Anticommutation bounds for Ising bonds with mixed axes on a 10-site fragment of the simple cubic lattice

With Pauli matrices X, Y, Z on 10 sites, H is the sum of
XᵢXⱼ on i–j = 3–4, 3–6, 4–5, 4–7, 4–9, 5–8, 9–10
ZᵢZⱼ on i–j = 1–4, 2–4, 6–7, 7–8, 7–10
Bound its lowest eigenvalue E₀.

Bounds, including those on the stars' eigenvalues, are rounded outwards (lower ones down, upper ones up). Percentages come from the printed bounds.

The 12 terms alone give E₀ ≥ −12×1 = −12. If strings P anticommute in pairs, (Σ cP)² = Σ c². Split H into such groups, and add up their minima:
  X₃X₄ ≥ −1
  X₃X₆ + Z₆Z₇ ≥ −√2
  X₄X₅ ≥ −1
  X₄X₇ + Z₁Z₄ ≥ −√2
  X₄X₉ + Z₂Z₄ ≥ −√2
  X₅X₈ + Z₇Z₈ ≥ −√2
  X₉X₁₀ + Z₇Z₁₀ ≥ −√2
So E₀ ≥ −2×1 − 5×√2 ≥ −9.072.

Halving some terms between two groups does better:
  X₃X₄ + 0.5Z₁Z₄ ≥ −√1.25
  X₃X₆ + Z₆Z₇ ≥ −√2
  X₄X₅ + Z₂Z₄ ≥ −√2
  X₄X₇ + 0.5Z₇Z₈ ≥ −√1.25
  X₄X₉ + 0.5Z₁Z₄ ≥ −√1.25
  X₅X₈ + 0.5Z₇Z₈ ≥ −√1.25
  X₉X₁₀ + Z₇Z₁₀ ≥ −√2
So E₀ ≥ −4×√1.25 − 3×√2 ≥ −8.715.

Or split H into stars, each with half of each of one site's bonds. Their lowest eigenvalues are at least −0.5 for {1,2}, −1 for {3,5,9}, −2.237 for {4}, −0.708 for {6,8,10} and −1.582 for {7}, so E₀ ≥ −9.943.

From above, take a stabilizer state with X₃X₄ = X₃X₆ = X₄X₅ = X₄X₇ = X₄X₉ = X₅X₈ = X₉X₁₀ = −1. The other 5 terms average 0, as each anticommutes with one of these (Z₁Z₄ with X₃X₄, Z₂Z₄ with X₃X₄, Z₆Z₇ with X₃X₆, Z₇Z₈ with X₄X₇, Z₇Z₁₀ with X₄X₇). So E₀ ≤ −7×1 = −7.

Diagonalization certifies −8.29751 ≤ E₀ ≤ −8.29750. Relative to that upper bound, the groups are 5.0% off, the stars 20% and the stabilizer state 16%. A moment bound minimizes ⟨H⟩ requiring only ⟨O†O⟩ ≥ 0, for O in the span of 1 and:
  the 30 single Paulis (15 moments after symmetry): no gain over −12
  the 12 terms, knowing only which anticommute (Lovász): E₀ ≥ −8.606, 3.7% off
  the terms, with their true products (18 moments): E₀ ≥ −8.606, 3.7% off
  + all strings on a site or bond (38 moments): E₀ ≥ −8.335, 0.45% off
  + products of touching terms (78 moments, 0.1 s): E₀ ≥ −8.2992, 0.020% off
  + products of any two terms (121 moments, 0.2 s): E₀ ≥ −8.29751, <0.001% off

Uncertified means of each type of term:
term | Lovász | last relaxation | a ground state
XX | −0.814 | −0.811 | −0.811
ZZ | −0.582 | −0.524 | −0.524